Free energy of the spin-½ XYZ model on the square-centred square–octagon lattice with two types of bond at T = 12

The infinite square-centred square–octagon lattice has sites A to E in each cell (x,y). With a bare letter meaning cell 0, the bonds of type 1 are the translates of A–C, A–E(0,−1), B–C, B–D(−1,0), C–D and C–E; those of type 2 are the translates of A–B, A–D, B–E and D–E. Each site has Pauli matrices X, Y, Z, and H is the sum of XᵢXⱼ − 2 YᵢYⱼ + 3 ZᵢZⱼ over bonds of type 1 and (1/2) XᵢXⱼ − YᵢYⱼ + (3/2) ZᵢZⱼ over bonds of type 2. Bound f = −T ln tr e^(−H/T) per site.

Bounds are rounded outwards (lower ones down, upper ones up). Gaps and their scale Δ come from the printed numbers, and Δ is rounded up.

Cover the lattice with copies of a tile of N sites. The product of their Gibbs states gives Nf ≤ −T ln tr e^(−H_tile/T) + ⟨cut bonds⟩ (Gibbs–Bogoliubov). For a lower bound, put bonds related by H's symmetries in one class, and divide each coupling in the tile by the share of its class that the tiles keep. H is then the mean of that tiling's symmetric images, and as f is concave in H, Nf is at least the scaled tile's free energy.

The tile 1 = A, 2 = B, 3 = C, 4 = D, 5 = E has the trace 2e^(1.08) + 2e^(0.73) + 2e^(0.58) + 4e^(0.53) + 2e^(0.47) + … ≈ 39.277, and the cut bonds average zero, so f ≤ −8.8095. It lacks a class of bond, and so gives no lower bound.

These are the bounds from the tiles found to keep the most squared coupling, with times that leave out that search.
N | bonds kept | f ≥ | f ≤ | time
5 | 8 of 10 | – | −8.8095 | <0.01 s
10 | 17 of 20 | −9.4430 | −8.8614 | 0.5 s

Now order the sites by y, then x, then letter. Give each a shield, a few earlier sites, and let h be its bonds to earlier sites. By strong subadditivity, f is at least the mean over sites of ⟨h⟩ − T[S(site and shield) − S(shield)]. Each term alone is at least −T ln λmax(R), where R is e^(−h/T) traced over the site.
A has the earlier neighbour E(0,−1), and R = 2.092. Its shield then grows by D(−1,0), E(1,−1), E(−1,0).
B has the earlier neighbours A, D(−1,0), and R has eigenvalues 2.022, 2.086, 2.157, 2.199. Its shield then grows by E(1,−1), E(−1,0).
C has the earlier neighbours B, A, and R has eigenvalues 2.000, 2.124, 2.268, 2.354. Its shield then grows by E(1,−1), E(−1,0).
D has the earlier neighbours C, A, and R has eigenvalues 2.022, 2.086, 2.157, 2.199. Its shield then grows by B, E(1,−1).
E has the earlier neighbours D, C, B, and R has eigenvalues 2.027 (×2), 2.092 (×2), 2.140 (×2), 2.304 (×2). Its shield then grows by E(−1,0).
So −(12/5) ln(2.092 × 2.199 × 2.354 × 2.199 × 2.304) gives f ≥ −9.62. The Markov entropy decomposition instead minimizes that mean over density matrices that agree wherever their images under H's symmetries overlap, with shields grown to k sites. Its gap to the best tiling's f ≤ −8.8614 is given relative to Δ = 0.708, the most that the best lower bound lets f lie below −T ln 2.
k | unknown averages | f ≥ | gap/Δ | time
1 | 30 | −9.0692 | 29% | 0.2 s
2 | 33 | −9.0492 | 27% | 0.2 s
3 | 111 | −9.0282 | 24% | 0.3 s
4 | 477 | −9.0256 | 23% | 1 s

These are some uncertified averages in the density matrices that attain those bounds.
average | k = 1 | k = 2 | k = 4
⟨XX⟩ on A, C | −0.036 | −0.037 | −0.036
⟨YY⟩ on A, C | 0.172 | 0.168 | 0.166
⟨ZZ⟩ on A, C | −0.166 | −0.174 | −0.177
⟨XX⟩ on A, E(0,−1) | −0.039 | −0.041 | −0.043
⟨YY⟩ on A, E(0,−1) | 0.153 | 0.142 | 0.145
⟨ZZ⟩ on A, E(0,−1) | −0.230 | −0.239 | −0.231
⟨XX⟩ on A, B | −0.022 | −0.023 | −0.026
⟨YY⟩ on A, B | 0.122 | 0.109 | 0.103
⟨ZZ⟩ on A, B | −0.138 | −0.109 | −0.075

For comparison, the high-temperature series −T ln 2 − (49/5)T⁻¹ + (79/5)T⁻² + (479/15)T⁻³ is no bound. It is set beside the bounds on f here.
T | k = 3 ≥ | tiles ≤ | series
48 | −33.469 | −33.425 | −33.468
24 | −17.017 | −16.931 | −17.014
12 | −9.029 | −8.861 | −9.006
6 | −5.397 | −5.081 | −5.205
3 | −4.026 | −3.486 | −2.408